Weighted Anderson clusters for the spin-(5/2, 1) Heisenberg comb

Each cell n ∈ ℤ has spins aₙ and bₙ of lengths 5/2 and 1 (ħ = 1), and

H = Σₙ [aₙ·aₙ₊₁ + 1.5 aₙ·bₙ].

Bound the ground-state energy per cell, e, by sharing each coupling among its copies in a finite cluster, equally and then optimally.

Gaps and percentage ranges come from the printed, rounded bounds, and the ranges are rounded outwards (lower ends down, upper ends up).

If the translates of K add up to H, then e is at least K's lowest level. All bounds are verified and rounded outwards. On the consecutive sites a₁, b₁, a₂, equal shares give

K = a₁·a₂ + (3/2) a₁·b₁.

For total spin 1, with a₁ + b₁ of length 3/2, 5/2 or 7/2, the matrix is [[−63/5, −7√6/15, 0], [−7√6/15, −1171/140, −10√3/21], [0, −10√3/21, −30/7]]. The lowest sectors of K begin at −9.25 for total spin 0 (1 multiplet), −12.894 for 1 (3), −10.674 for 2 (3) and −7.323 for 3 (3). The lowest is a root of 4λ³ + 101λ² + 773λ + 1750. So e ≥ −12.894.

On the consecutive sites a₁, b₁, a₂, b₂, a₃ (written a₁…a₃), equal shares give

K = (1/2) (a₁·a₂ + a₂·a₃) + (3/4) (a₁·b₁ + a₂·b₂).

The lowest sectors of K begin at −9.120 for total spin ½ (18 multiplets), −10.546 for 3/2 (33), −11.9474 for 5/2 (42) and −10.511 for 7/2 (42). So e ≥ −11.948.

The lowest multiplet has ⟨a₁·a₂⟩ = −6.90 and ⟨a₂·a₃⟩ = −7.22; ⟨a₁·b₁⟩ = −3.39 and ⟨a₂·b₂⟩ = −3.12. To first order, moving part of a positive coupling to a copy with a higher mean raises the level. Optimizing and rounding gives

K = 0.5 a₁·a₂ + 0.5 a₂·a₃ + 0.25 a₁·b₁ + 1.25 a₂·b₂.

The lowest sectors of K begin at −10.599 for total spin 3/2, −11.887 for 5/2, −11.332 for 7/2 and −10.548 for 9/2. So e ≥ −11.887. This cluster's −11.884 in the table below uses the shares before rounding.

Matrix-product states of bond dimension χ give e ≤ −11.122 (χ = 2), −11.430 (χ = 4), −11.494 (χ = 8), −11.510 (χ = 16), −11.514 (χ = 32) and −11.515 (χ = 48). For 6 of the 8 clusters tried, picked by their results, the table has the lower bound with equal shares, that level's total spin, and the bound with optimized shares. A gap is the distance to −11.515 as a fraction of |e| ≈ 11.515.

cluster | spins | states | equal shares | total spin | gap | optimized | gap | time
a₁b₁a₂ | 3 | 108 | −12.894 | 1 | 12% | −12.894 | 12% | 0.01 s
a₁…b₂ | 4 | 324 | −12.894 | 0 | 12% | −12.894 | 12% | 0.01 s
b₁…b₃ | 5 | 972 | −12.894 | 1 | 12% | −12.894 | 12% | 0.02 s
a₁…a₃ | 5 | 1944 | −11.948 | 5/2 | 3.8% | −11.884 | 3.2% | 0.07 s
a₁…b₃ | 6 | 5832 | −11.962 | 3/2 | 3.9% | −11.866 | 3.0% | 0.2 s
b₁…b₄ | 7 | 17496 | −11.962 | degenerate | 3.9% | −11.866 | 3.0% | 0.6 s

So −11.866 ≤ e ≤ −11.515. The lower bound comes from the row a₁…b₃, whose shares are listed below. The cluster b₁…b₃, which cuts a₁·a₂, a₁·b₁ on the left and a₃·a₄ on the right, leaves an optimized gap of 1.379, which is 3.7 times the 0.369 of a₁…a₃, which cuts a₀·a₁ on the left and a₃·a₄, a₃·b₃ on the right. On a₁…a₃ optimizing gains 0.064. With the rest kept equal, reweighting aₙ·aₙ₊₁ alone recovers 15% of the unrounded gain; aₙ·bₙ alone, 96% (separate gains need not add up).

On a₁…b₃, the rounded shares below, listed from left to right, prove e ≥ −11.866. At the optimum, some state of the lowest level gives all copies of a term one mean. The means are uncertified.

term | copies' means at equal shares | new shares | common mean at the optimum | trial state
aₙ·aₙ₊₁ | −7.12, −7.12 | 0.5, 0.5 | −6.997 | −6.669
aₙ·bₙ | −3.35, −2.98, −3.35 | 0.21, 1.08, 0.21 | −3.246 | −3.231

The classical energy is −10, so fluctuations deepen it by 15.1 to 18.7%. Linear spin-wave theory gives −11.4378, above [−11.866, −11.515].

With coupling J on aₙ·bₙ, the cluster a₁…a₃ has these rounded best shares. The upper bounds use χ ≤ 16.

J | equal-share bound | shares of aₙ·aₙ₊₁ | aₙ·bₙ | e ≥ | e ≤
0.375 | −8.473 | 0.5, 0.5 | 0, 0.375 | −8.394 | −8.086
0.75 | −9.573 | 0.5, 0.5 | 0, 0.75 | −9.504 | −9.163
2.25 | −14.431 | 0.5, 0.5 | 0.5, 1.75 | −14.379 | −13.975
3 | −16.964 | 0.55, 0.45 | 0.8, 2.2 | −16.915 | −16.497